Two-electron density-matrix bounds for triplet VCN, (4e, 9o)

The model geometry, chosen for the triplet, is linear, with these bond lengths in Å: V–C 1.98; C–N 1.18. H is the Coulomb Hamiltonian of 4 electrons in the 9 natural orbitals of a ³A₂ CASSCF/def2-SVP solution, with 16 inner orbitals (10 a₁, 3 b₁, 3 b₂) kept full. This finite model is defined by its integrals in double precision, and its lower bounds say nothing about the continuum.

Orbitals (C2v labels; outer means beyond the valence shells):
1 (a₁): V 3dδ
2 (b₁), 3 (b₂): V 3dπ
4 (a₁): V 4sσ
5 (a₁): V 3dσ
6 (b₁), 7 (b₂): outer V dπ
8 (a₁): outer V dδ
9 (a₂): V 3dδ

The determinant Φ with occupations |210100000⟩ and unpaired spins up lies at −1034.8896 hartree. E is H's lowest triplet eigenvalue, in millihartree (mEh) from there, and −E will be called the correlation energy. How closely does each positivity condition bound E, and what does it forbid?

Energy bounds are rounded outwards (lower ones down, upper ones up). The gaps and percentages that follow come from the printed numbers.

⟨H⟩ is linear in the one- and two-electron density matrices (the moments), so its minimum under conditions that every state obeys is a lower bound, here certified in interval arithmetic. The minimizing moments are called the optimum. With annihilators a, occupations n = a†a and their total N, ⟨B†B⟩ ≥ 0 for any linear combination B of monomials aa (D), a†a† (Q) or a†a (G). For aaa (T1) or a†aa (T2), the three-electron terms cancel in ⟨B†B + BB†⟩ ≥ 0. T2′ is ⟨B†B + CC†⟩ ≥ 0, where C is of type a†aa and B adds single annihilators to it. The moments are averaged over the triplet (Ψ's below, too), and obey the sum rules ⟨S²⟩ = 2 and ⟨X(N − 4)⟩ = 0 for X = 1 or a†a. So the 4 electrons form 2 singlet and 4 triplet pairs, and the 14 holes 27 and 64. The 498 distinct moments fill blocks of these sizes.
operators | A₁ | A₂ | B₁ | B₂
D, Q, spin 0 | 17 | 8 | 10 | 10
D, Q, spin 1 | 8 | 8 | 10 | 10
G, spin 0 | 25 | 16 | 20 | 20
G, spin 1 | 25 | 16 | 20 | 20
T1, spin 1/2 | 64 | 56 | 60 | 60
T1, spin 3/2 | 16 | 24 | 22 | 22
T2, spin 1/2 | 196 | 169 | 182 | 182
T2, spin 3/2 | 80 | 80 | 82 | 82

Full CI (164 ³A₂ functions) gives a state Ψ with the leading weights |111100000⟩ 0.987, |111010000⟩ 0.0020, |100101100⟩ 0.0016, |001101010⟩ 0.0014, |010100110⟩ 0.0014, |101011000⟩ 0.0014 and occupations 0.996, 0.995, 0.995, 0.993, 0.005, 0.005, 0.005, 0.004, 0.002. By symmetry Φ has no weight in it, so the correlation energy here includes a change of configuration. Ψ proves E ≤ −97.301 and is numerically exact, so a lower bound's gap to that is its own slack.

In the ladder, Pauli caps each spin orbital at one electron. An eigenvalue is the least value of a condition's mean square over B with coefficients of norm 1, and the last column has those below −10⁻⁵ of the next two conditions, at each optimum.
conditions | E ≥ | gap | gap over −E | seconds | eigenvalues
D | −312 | 214.699 | 221% | 0.2 | Q −0.98, G −2.0
D+Pauli | −312 | 214.699 | 221% | 0.2 | Q −0.98, G −2.0
DQ | −257.4 | 160.099 | 165% | 0.3 | G −0.86, T1 −0.45
DG | −105.75 | 8.449 | 8.7% | 0.4 | T1 −0.091
DQG | −105.75 | 8.449 | 8.7% | 0.4 | T1 −0.091, T2 −0.18
DQG+T1 | −105.05 | 7.749 | 8.0% | 0.9 | T2 −0.018, T2′ −0.028
DQG+T2 | −101.29 | 3.989 | 4.1% | 5.7 | T2′ −0.0037
DQG+T1+T2 | −101.29 | 3.989 | 4.1% | 6.6 | T2′ −0.0037
DQG+T1+T2′ | −98.184 | 0.883 | 0.91% | 8.2 | –

The D+Pauli optimum violates Q, for example on orbital 4 [V 4sσ]. For B = a†₄↑a†₄↓, B†B = (1−n₄↑)(1−n₄↓) = 1 − n₄↑ − n₄↓ + n₄↑n₄↓ has the mean 0.007 in Ψ, but −0.960 in that optimum. In all, Q closes 25% of the D+Pauli gap. Imposing this inequality alone gives E ≥ −260.5, or 94% of the gain from Q.

The DQ optimum violates G, for example on orbitals 1 [V 3dδ] and 4 [V 4sσ]. For B = a†₄↑a₁↓, B†B = n₁↓(1−n₄↑) = n₁↓ − n₁↓n₄↑ has the mean 0.130 in Ψ, but −0.451 in that optimum. In all, G closes 95% of the DQ gap. Imposing this inequality alone gives E ≥ −256.8, or 0.4% of the gain from G. All of G on these 2 orbitals gives E ≥ −256.5, or 0.6% of that gain.

Q adds next to nothing to DG.

The DQG optimum violates T1, for example on orbitals 1 [V 3dδ], 2 [V 3dπ] and 4 [V 4sσ]. Take B₁ = a₄↑a₂↓a₁↑ and B₂ = a₄↑a₂↑a₁↓ (braces are anticommutators).
rounded mean of | Ψ | DQG
{B₁†, B₁} = n₁↑n₂↓n₄↑ + (1−n₁↑)(1−n₂↓)(1−n₄↑) = 1 − n₁↑ − n₂↓ − n₄↑ + n₁↑n₂↓ + n₁↑n₄↑ + n₂↓n₄↑ | 0.194 | 0.335
{B₂†, B₂} = n₁↓n₂↑n₄↑ + (1−n₁↓)(1−n₂↑)(1−n₄↑) | 0.145 | 0.015
{B₁†, B₂} = [n₄↑ + (1−n₄↑)]a†₁↑a†₂↓a₂↑a₁↓ = a†₁↑a†₂↓a₂↑a₁↓ | 0.163 | 0.157
In the last column the cross term's size exceeds the Cauchy–Schwarz limit √(0.335×0.015) = 0.071. For B = B₁ − 2B₂, ⟨B†B + BB†⟩ = 0.335 + 4×0.015 − 4×0.157 = −0.233, against 0.122 in Ψ. In all, T1 closes 8.3% of the DQG gap. Imposing this 2×2 block alone gives E ≥ −105.65, or 14% of the gain from T1. All of T1 on these 3 orbitals gives E ≥ −105.48, or 39% of that gain.

The DQG optimum violates T2, for example on orbitals 2, 3 [V 3dπ] and 4 [V 4sσ]. Take B₁ = a†₃↓a₃↑a₂↑ and B₂ = a†₄↓a₄↑a₂↑.
rounded mean of | Ψ | DQG
{B₁†, B₁} = n₂↑n₃↑(1−n₃↓) + (1−n₂↑)(1−n₃↑)n₃↓ = n₃↓ + n₂↑n₃↑ − n₂↑n₃↓ − n₃↑n₃↓ | 0.662 | 0.635
{B₂†, B₂} = n₂↑n₄↑(1−n₄↓) + (1−n₂↑)(1−n₄↑)n₄↓ | 0.206 | 0.129
{B₁†, B₂} = [n₂↑ + (1−n₂↑)]a†₃↑a†₄↓a₄↑a₃↓ = a†₃↑a†₄↓a₄↑a₃↓ | −0.290 | −0.361
In the last column the cross term's size exceeds the Cauchy–Schwarz limit √(0.635×0.129) = 0.286. For B = B₁ + 2B₂, ⟨B†B + BB†⟩ = 0.635 + 4×0.129 − 4×0.361 = −0.293, against 0.326 in Ψ. In all, T2 closes 53% of the DQG gap. Imposing this 2×2 block alone gives E ≥ −105.68, or 1.6% of the gain from T2. All of T2 on these 3 orbitals gives E ≥ −105.66, or 2.0% of that gain.

The DQG+T1 optimum violates T2, for example on orbitals 1 [V 3dδ], 4 [V 4sσ], 5 [V 3dσ] and 9 [V 3dδ]. Take B₁ = a†₄↓a₉↓a₁↑ and B₂ = a†₅↓a₉↓a₁↑.
rounded mean of | Ψ | DQG+T1
{B₁†, B₁} = n₁↑(1−n₄↓)n₉↓ + (1−n₁↑)n₄↓(1−n₉↓) = n₄↓ − n₁↑n₄↓ + n₁↑n₉↓ − n₄↓n₉↓ | 0.129 | 0.165
{B₂†, B₂} = n₁↑(1−n₅↓)n₉↓ + (1−n₁↑)n₅↓(1−n₉↓) | 0.002 | 0.004
{B₁†, B₂} = −[n₁↑n₉↓ − (1−n₁↑)(1−n₉↓)]a†₅↓a₄↓ = (1 − n₁↑ − n₉↓)a†₅↓a₄↓ | −0.007 | −0.036
In the last column the cross term's size exceeds the Cauchy–Schwarz limit √(0.165×0.004) = 0.026. For B = B₁ + 4B₂, ⟨B†B + BB†⟩ = 0.165 + 16×0.004 − 8×0.036 = −0.059, against 0.105 in Ψ. In all, T2 closes 49% of the DQG+T1 gap. Imposing this 2×2 block alone gives E ≥ −104.99, or 1.6% of the gain from T2. All of T2 on these 4 orbitals gives E ≥ −104.87, or 4.8% of that gain.

T2′ closes 78% of the DQG+T1+T2 gap. Its eigenvalue −0.0037 at that optimum belongs to B = 0.61 a₅↑ + 0.37 a₄↑ + 0.24 a†₅↓a₁↓a₁↑ + 0.24 a†₅↓a₅↑a₄↓ − 0.22 a†₅↓a₄↓a₄↑ + …

The optima's moments, here and above, are uncertified. In this selection, n with no arrow counts both spins, and S is an orbital's spin.
rounded mean of | Ψ | DQG+T1+T2′ | DQG+T1 | DQG | DQ
n₁ | 0.996 | 0.995 | 0.989 | 0.993 | 0.969
n₂, n₃ | 0.995 | 0.992 | 0.963 | 0.968 | 0.902
n₄ | 0.993 | 0.994 | 0.997 | 0.997 | 0.997
n₅ | 0.005 | 0.008 | 0.046 | 0.039 | 0.029
n₆, n₇ | 0.005 | 0.006 | 0.008 | 0.008 | 0.038
n₈ | 0.004 | 0.004 | 0.006 | 0.006 | 0.043
n₉ | 0.002 | 0.004 | 0.021 | 0.014 | 0.082
S₂·S₄ | −0.435 | −0.438 | −0.430 | −0.541 | −0.104
S₁·S₄ | −0.362 | −0.346 | −0.253 | −0.061 | −0.870

So −98.184 ≤ E ≤ −97.301.